Casimir bounds for a Heisenberg magnet on an infinite decorated chain of three sites per cell

Site i has spin sᵢ and spin vector Sᵢ (ħ = 1). H is the sum of h over all shifts of the site numbers by multiples of 3. Enclose the ground-state energy per cell, e₀, for
  (a) h = S₁·S₃ + 2S₁·S₅ + 3S₂·S₃ + 2S₂·S₄ + 3S₂·S₆, with spin 1 on sites 1 and 3; 2 on site 2
  (b) h = S₁·S₃ + S₁·S₅ + S₂·S₃ + S₂·S₄ + 2S₂·S₆, with all spins 5/2
  (c) h = 3S₁·S₃ + 2S₁·S₅ + 2S₂·S₃ + S₂·S₄ + S₂·S₆, with all spins 1/2

Bounds are rounded outwards (lower ones down, upper ones up). Percentages come from the rounded numbers as printed.

(a) Giving each term its own lowest eigenvalue, e₀ ≥ −32. Larger blocks can do better, and the addition of angular momenta solves some of them. Translates of a term count as the same term.

If the spins of two groups of sites add up to p ≥ q, the scalar product of their spin vectors is at least −q(p + 1). Allowing stars (a site with some of its neighbours), write h as the sum of the left sides in
  2S₅·(S₁ + S₆ + S₇ + S₉) ≥ −2·2·5 = −20
  S₆·(S₂ + S₄ + S₅) ≥ −1·6 = −6
The shared terms add up: 2 + 1 = 3 for S₂·S₃, S₂·S₆. So e₀ ≥ −26. Allowing fully connected groups gains nothing.

For an upper bound, take the state, repeated every six sites, with
  S₆ and S₂ + S₅ (spin 4) coupled to spin 3 down, with scalar product −5 and ⟨S₂ᶻ⟩ = ⟨S₅ᶻ⟩ = −15/8, ⟨S₆ᶻ⟩ = 3/4
  S₁ᶻ = S₃ᶻ = S₄ᶻ = 1
In a group of sites at its largest spin p, Sᵢ acts as sᵢ/p times the group's spin, and an inner bond gives sᵢsⱼ. The moments follow from a rule: if spins p and q are coupled to total spin S with Sᶻ = S, the first has the mean z component [S(S+1) + p(p+1) − q(q+1)]/(2S + 2). A bond between separate factors of the state gives ⟨Sᵢᶻ⟩⟨Sⱼᶻ⟩. Two cells give e₀ ≤ [1 + 2·(−15/8) + 3·(−15/8) + 2·(−15/8) + 3·(−5/2) + 3/4 + 2·(−15/8) + 3·(−5/2) + 2·(−15/8) + 3·(−15/8)]/2 = −79/4 = −19.75.

Hence −26 ≤ e₀ ≤ −19.75, a gap of 32% of the trial energy's depth below the spectrum's mean (at 0).

(b) Term by term, e₀ ≥ −105/2.

Allowing stars, write h as the sum of the left sides in
  S₅·(S₁ + S₆ + S₇ + S₉) ≥ −(5/2)·11 = −55/2
  S₆·(S₂ + S₄) ≥ −(5/2)·6 = −15
Here 1 + 1 = 2 for S₂·S₆. So e₀ ≥ −85/2 = −42.5.

Over all pairs of a group with total spin S, Σ Sᵢ·Sⱼ = [S(S+1) − Σ sᵢ(sᵢ+1)]/2. Allowing fully connected groups, write h as the sum of the left sides in
  S₅·(S₁ + S₆ + S₉) ≥ −(5/2)·(17/2) = −85/4
  S₂·S₄ + S₂·S₆ + S₄·S₆ ≥ (3/4 − 3·(35/4))/2 = −51/4
Here 1 + 1 = 2 for S₂·S₆. So e₀ ≥ −34.

For an upper bound, take the state, repeated every six sites, with
  S₃ + S₄ + S₆ (spin 15/2) and S₂ coupled to spin 5 down, with scalar product −85/4 and ⟨S₂ᶻ⟩ = 25/12, ⟨S₃ᶻ⟩ = ⟨S₄ᶻ⟩ = ⟨S₆ᶻ⟩ = −85/36
  S₁ᶻ = −5/2, S₅ᶻ = 5/2
Two cells give e₀ ≤ [(−5/2)·(−85/36) + (−5/2)·(5/2) − 85/12 − 85/12 + 2·(−85/12) + 25/4 + (−85/36)·(25/12) + (5/2)·(−85/36) + (5/2)·(−5/2) + 2·(5/2)·(−85/36)]/2 ≤ −25.6539.

Hence −34 ≤ e₀ ≤ −25.6539, a gap of 33% of the trial energy's depth below the spectrum's mean (at 0).

(c) Term by term, e₀ ≥ −27/4.

Allowing stars, write h as the sum of the left sides in
  S₁·(S₃ + S₅) ≥ −(1/2)·2 = −1
  (1/2)S₄·(S₂ + S₆ + S₈) ≥ −(1/2)·(1/2)·(5/2) = −5/8
  (1/2)S₅·(S₁ + S₆ + S₇ + S₉) ≥ −(1/2)·(1/2)·3 = −3/4
  S₃·(S₁ + S₂) ≥ −1
  (1/2)S₆·(S₂ + S₄ + S₅) ≥ −5/8
Here 1 + 1/2 + 1 + 1/2 = 3 for S₁·S₃; 1 + 1/2 + 1/2 = 2 for S₁·S₅; 1/2 + 1/2 = 1 for S₂·S₄, S₂·S₆; 1/2 + 1 + 1/2 = 2 for S₂·S₃. So e₀ ≥ −4.

Allowing fully connected groups, write h as the sum of the left sides in
  S₁·(S₃ + S₅) ≥ −1
  S₅·(S₁ + S₆) ≥ −1
  S₃·(S₁ + S₂) ≥ −1
  S₂·S₄ + S₂·S₆ + S₄·S₆ ≥ (3/4 − 3·(3/4))/2 = −3/4
Here 1 + 1 + 1 = 3 for S₁·S₃; 1 + 1 = 2 for S₁·S₅, S₂·S₃. So e₀ ≥ −15/4 = −3.75.

For an upper bound, take the state, repeated every six sites, with
  S₆ + S₈ (spin 1) and S₄ + S₅ (spin 1) coupled to spin 0, with scalar product −2
  the singlet S₁·S₃ = −3/4
Two cells give e₀ ≤ [3·(−3/4) + 3·(−1/2) + 2·(−1/2) + 2·(−1/2)]/2 = −23/8 = −2.875.

Hence −3.75 ≤ e₀ ≤ −2.875, a gap of 30% of the trial energy's depth below the spectrum's mean (at 0). A ring of 12 sites gives −3.218 (uncertified).